Bounds on BeHe₂⁶⁺ (equilateral triangle, R = 0.6 bohr) carried over from other molecules

Two electrons move in the continuum around fixed nuclei: Be, He(1) and He(2) form an equilateral triangle of side R, where R = 0.6. In atomic units Ĥ = h₁ + h₂ + 1/r₁₂, with h = −∇²/2 − 4/r_Be − 2/r_He(1) − 2/r_He(2). Energies omit the nuclear repulsion, 4/0.6 + 2·8/0.6 ≈ 33.333. The point group is C2v, with Be at (0, 0, 0.26), He(1) at (0, 0.30, −0.26) and He(2) at (0, −0.30, −0.26). How well do certified results for other charges and sizes bound the energy E of its lowest singlet and triplet, with no new integral?

Bounds are rounded outwards (lower ones down, upper ones up), with L/κ and its weighted sum rounded down. Percentages come from the printed numbers.

Let another molecule have the certified lower bound L, and fit on some of these centres when enlarged κ times. Scaling gives κT − ΣZ/r + 1/r₁₂ ≥ L/κ with its charges Z, where T is the kinetic energy. Averaging over equivalent placings shares those charges out. From a library of solved molecules of comparable charge and size, a linear program picks some, with weights w that use no more repulsion than Ĥ has (Σw ≤ 1), and leave a share t = 1 − Σwκ ≥ 0 of T. If charges totalling z are still missing, they and tT are bounded like a hydrogenic atom, which costs z²/t for singlets and 5z²/(8t) for triplets. Then E is at least Σ wL/κ less that cost. Each row names a molecule, its charges and the centres that it is put on, and κ is the first two centres' distance here over that in the molecule (rounded up if irrational).

singlets of diatomics | L | κ | Z at Be | Z at He(1) | L/κ | w
Li₂⁴⁺ (3, 3) on Be, He(1) | −16.541 | 0.6/0.8 = 0.75 | 3 | 1.5 | −22.055 | 16/27
B₂⁸⁺ (5, 5) on Be, He(1) | −51.931 | 0.6/0.4 = 1.5 | 5 | 2.5 | −34.621 | 2/9
C₂¹⁰⁺ (6, 6) on Be, He(1) | −62.516 | 0.6/0.5 = 1.2 | 6 | 3 | −52.097 | 5/27
weighted sum |  | 1 | 4 | 2 | −30.4108 | 1

No charge is missing, so E ≥ −30.4108.

singlets of up to three centres | L | κ | Z at Be | Z at He(1) | L/κ | w
LiHeH⁴⁺ (3, 2, 1) on Be, He(1), He(2) | −15.397 | 0.6/0.8 = 0.75 | 3 | 1.5 | −20.530 | 0.4
LiHe₂⁵⁺ (3, 2, 2) on Be, He(1), He(2) | −16.243 | 0.6/1 = 0.6 | 3 | 2 | −27.072 | 1/30
Be₂Li⁹⁺ (4, 4, 3) on Be, He(1), He(2) | −46.557 | 0.6/0.5 = 1.2 | 4 | 3.5 | −38.798 | 2/15
BHe₂⁷⁺ (5, 2, 2) on Be, He(1), He(2) | −38.749 | 0.6/0.5 = 1.2 | 5 | 2 | −32.291 | 13/30
weighted sum |  | 1 | 4 | 2 | −28.2803 | 1

No charge is missing, so E ≥ −28.2803. From above, the library's best singlet trial function for this shape, that of BHe₂⁷⁺ (5, 2, 2) on Be, He(1), He(2), with κ = 1.2, has T ≤ 22.738, 1/r₁₂ ≤ 2.852 and Σ1/r ≥ 9.224 at Be and 4.553 at He(1)/He(2), so E ≤ 22.738/1.2² + (2.852 − 4·9.224 − 4·4.553)/1.2 ≤ −27.756.

triplets of diatomics | L | κ | Z at Be | Z at He(1) | L/κ | w
Li₂⁴⁺ (3, 3) on Be, He(1) | −14.232 | 0.6/0.8 = 0.75 | 3 | 1.5 | −18.976 | 0.4
BBe⁷⁺ (5, 4) on Be, He(1) | −32.201 | 0.6/0.6 = 1 | 5 | 2 | −32.201 | 0.2
BBe⁷⁺ (5, 4) on He(1), Be | −32.201 | 0.6/0.6 = 1 | 4 | 2.5 | −32.201 | 0.2
B₂⁸⁺ (5, 5) on Be, He(1) | −42.280 | 0.6/0.4 = 1.5 | 5 | 2.5 | −28.187 | 0.2
weighted sum |  | 1 | 4 | 2 | −26.1082 | 1

No charge is missing, so E ≥ −26.1082.

triplets of up to three centres | L | κ | Z at Be | Z at He(1) | L/κ | w
He₃⁴⁺ (2, 2, 2) on Be, He(1), He(2) | −11.482 | 0.6/0.8 = 0.75 | 2 | 2 | −15.310 | 4/27
He₃⁴⁺ (2, 2, 2) on Be, He(1), He(2) | −9.498 | 0.6/1.25 = 0.48 | 2 | 2 | −19.788 | 5/27
BHe₂⁷⁺ (5, 2, 2) on Be, He(1), He(2) | −30.360 | 0.6/0.5 = 1.2 | 5 | 2 | −25.300 | 2/3
weighted sum |  | 1 | 4 | 2 | −22.7993 | 1

No charge is missing, so E ≥ −22.7993. From above, the library's best triplet trial function for this shape, that of BHe₂⁷⁺ (5, 2, 2) on Be, He(1), He(2), with κ = 1.2, has T ≤ 21.995, 1/r₁₂ ≤ 1.547 and Σ1/r ≥ 7.096 at Be and 4.605 at He(1)/He(2), so E ≤ 21.995/1.2² + (1.547 − 4·7.096 − 4·4.605)/1.2 ≤ −22.439.

Solving this system directly shows the losses. In brackets is each bound's distance from the direct upper bound, relative to the ionization energy (the ion's ground energy, from a separate trial function, less this level's upper bound: −15.122 + 27.886 = 12.764 for ¹A₁, −15.122 + 22.491 = 7.369 for ³A₁):

spin | direct enclosure | direct, without electron repulsion | carried lower bounds | carried upper bound
singlet | [−27.8864470, −27.8864320] | −30.252 (19%) | −30.4108 (20%), −28.2803 (3.1%) | −27.756 (1.0%)
triplet | [−22.491253, −22.491117] | −23.840 (18%) | −26.1082 (49%), −22.7993 (4.2%) | −22.439 (0.71%)

The carried bounds alone put the triplet at least 4.9567 above the singlet.